The fourth gap of the optical superlattice cos 4x + 2 cos 6x

An atom on the infinite line has H = −d²/dx² + V with V = cos 4x + 2 cos 6x, of period π, in recoil units. Bound the gap between bands 4 and 5.

Bounds are rounded outwards (lower ones down, upper ones up). Percentages, and bounds on the gap for this V, come from the printed numbers.

V is even, so by Floquet theory gap n lies between the levels aₙ and bₙ that grow out of cos nx and sin nx. Here they are a₄ and b₄, of period π. Subdividing the period proves V ≥ v = −2.58, against −3 from the amplitudes alone.

a₄ is the third level among 1, cos 2x, cos 4x, …, where
V × 1 = cos 4x + 2 cos 6x
V cos 2x = 0.5 cos 2x + cos 4x + 0.5 cos 6x + cos 8x
V cos 4x = 0.5 + cos 2x + 0.5 cos 8x + cos 10x
V cos 6x = 1 + 0.5 cos 2x + 0.5 cos 10x + cos 12x
V cos 8x = cos 2x + 0.5 cos 4x + 0.5 cos 12x + cos 14x
Twice the mean of f(H − E)g, for f and g up to cos 8x, is the matrix

  [−2E, 0, 1, 2, 0]
  [0, 4.5 − E, 1, 0.5, 1]
  [1, 1, 16 − E, 0, 0.5]
  [2, 0.5, 0, 36 − E, 0]
  [0, 1, 0.5, 0, 64 − E]

At E = 16.11 its pivots in Gaussian elimination (exact in sign) are −32.2, −11.6, 0.00717, 18.5 and −3.90. As three are negative, min–max gives a₄ < 16.11. On the omitted waves H − E ≥ q² + v − E, where q ≥ 10 is the wave number. So the Schur complement is at least the matrix minus Σ uuᵀ/(q² + v − E), with u each wave's column of couplings. For the lower bound take E = 16.097:

omitted | u | denominator
cos 10x | (0, 0, 1, 0.5, 0) | 100 − 2.58 − 16.097 = 81.323
cos 12x | (0, 0, 0, 1, 0.5) | 144 − 2.58 − 16.097 = 125.323
cos 14x | (0, 0, 0, 0, 1) | 196 − 2.58 − 16.097 = 177.323

The entries that change are
(3, 3): −0.097 − 1/81.323 ≈ −0.1092966
(3, 4): 0 − 0.5/81.323 ≈ −0.0061483
(4, 4): 19.903 − 0.25/81.323 − 1/125.323 ≈ 19.8919465
(4, 5): 0 − 0.5/125.323 ≈ −0.0039897
(5, 5): 47.903 − 0.25/125.323 − 1/177.323 ≈ 47.8953657

The pivots become −32.2, −11.6, 0.00799, 18.8 and 2.22. As only two are negative, a₄ ≥ 16.097.

b₄ is the second level among sin 2x, sin 4x, sin 6x, …, where
V sin 2x = −0.5 sin 2x − sin 4x + 0.5 sin 6x + sin 8x
V sin 4x = −sin 2x + 0.5 sin 8x + sin 10x
V sin 6x = 0.5 sin 2x + 0.5 sin 10x + sin 12x
V sin 8x = sin 2x + 0.5 sin 4x + 0.5 sin 12x + sin 14x
V sin 10x = sin 4x + 0.5 sin 6x + 0.5 sin 14x + sin 16x
Up to sin 10x the matrix is

  [3.5 − E, −1, 0.5, 1, 0]
  [−1, 16 − E, 0, 0.5, 1]
  [0.5, 0, 36 − E, 0, 0.5]
  [1, 0.5, 0, 64 − E, 0]
  [0, 1, 0.5, 0, 100 − E]

At E = 16.064 its pivots are −12.6, 0.0156, 19.9, 36.6 and −0.772. As two are negative, b₄ < 16.064. For the lower bound take E = 16.063:

omitted | u | denominator
sin 12x | (0, 0, 1, 0.5, 0) | 144 − 2.58 − 16.063 = 125.357
sin 14x | (0, 0, 0, 1, 0.5) | 196 − 2.58 − 16.063 = 177.357
sin 16x | (0, 0, 0, 0, 1) | 256 − 2.58 − 16.063 = 237.357

The entries that change are
(3, 3): 19.937 − 1/125.357 ≈ 19.9290
(3, 4): 0 − 0.5/125.357 ≈ −0.0040
(4, 4): 47.937 − 0.25/125.357 − 1/177.357 ≈ 47.9294
(4, 5): 0 − 0.5/177.357 ≈ −0.0028
(5, 5): 83.937 − 0.25/177.357 − 1/237.357 ≈ 83.9314

The pivots become −12.6, 0.0166, 19.9, 37.3 and 5.86. As only one is negative, b₄ ≥ 16.063.

So 0.033 ≤ a₄ − b₄ ≤ 0.047. With other numbers of waves in each sector:

waves | b₄ | a₄ | uncertainty/gap | time
3 | [16.063, 16.080] | [16.096, 16.118] | 115% | 2 ms
4 | [16.063, 16.076] | [16.096, 16.117] | 101% | 2 ms
5 | [16.0638900, 16.0638920] | [16.097, 16.110] | 38% | 2 ms
6 | [16.0638900, 16.0638919] | [16.0977144, 16.0977179] | 0.016% | 2 ms
7 | [16.06389008, 16.06389068] | [16.0977144, 16.0977169] | 0.0092% | 2 ms
8 | [16.06389009, 16.06389010] | [16.09771447, 16.09771507] | 0.0018% | 2 ms
9 | [16.06389009, 16.06389010] | [16.09771448, 16.09771449] | 5.9×10⁻⁵% | 2 ms

The gap therefore lies in [0.03382438, 0.03382440]. Against a₄ ≈ 16.097714, the upper bound from five waves, 16.109468, is 0.011754 too high and the lower one, 16.097343, is 0.000371 too low. Using the smallest denominator throughout would leave it 0.000373 too low. Aronszajn's projection of V − v on the same waves leaves it 0.000246 too low.

Perturbatively, a₄ − b₄ is about twice the amplitude for scattering from wave number −4 to 4. Keeping only forward steps:
−4 → 0 → 4: 0.5×0.5/16 ≈ 0.01563
Twice that is about 0.0313, which is 0.925 times the true value.

Changing one amplitude:

amplitude of cos 6x | a₄ − b₄
−2 | [0.0338, 0.0339]
0 | [0.0311, 0.0312]
1 | [0.0318, 0.0319]
2 | [0.0338, 0.0339]
4 | [0.0407, 0.0408]
6 | [0.0495, 0.0496]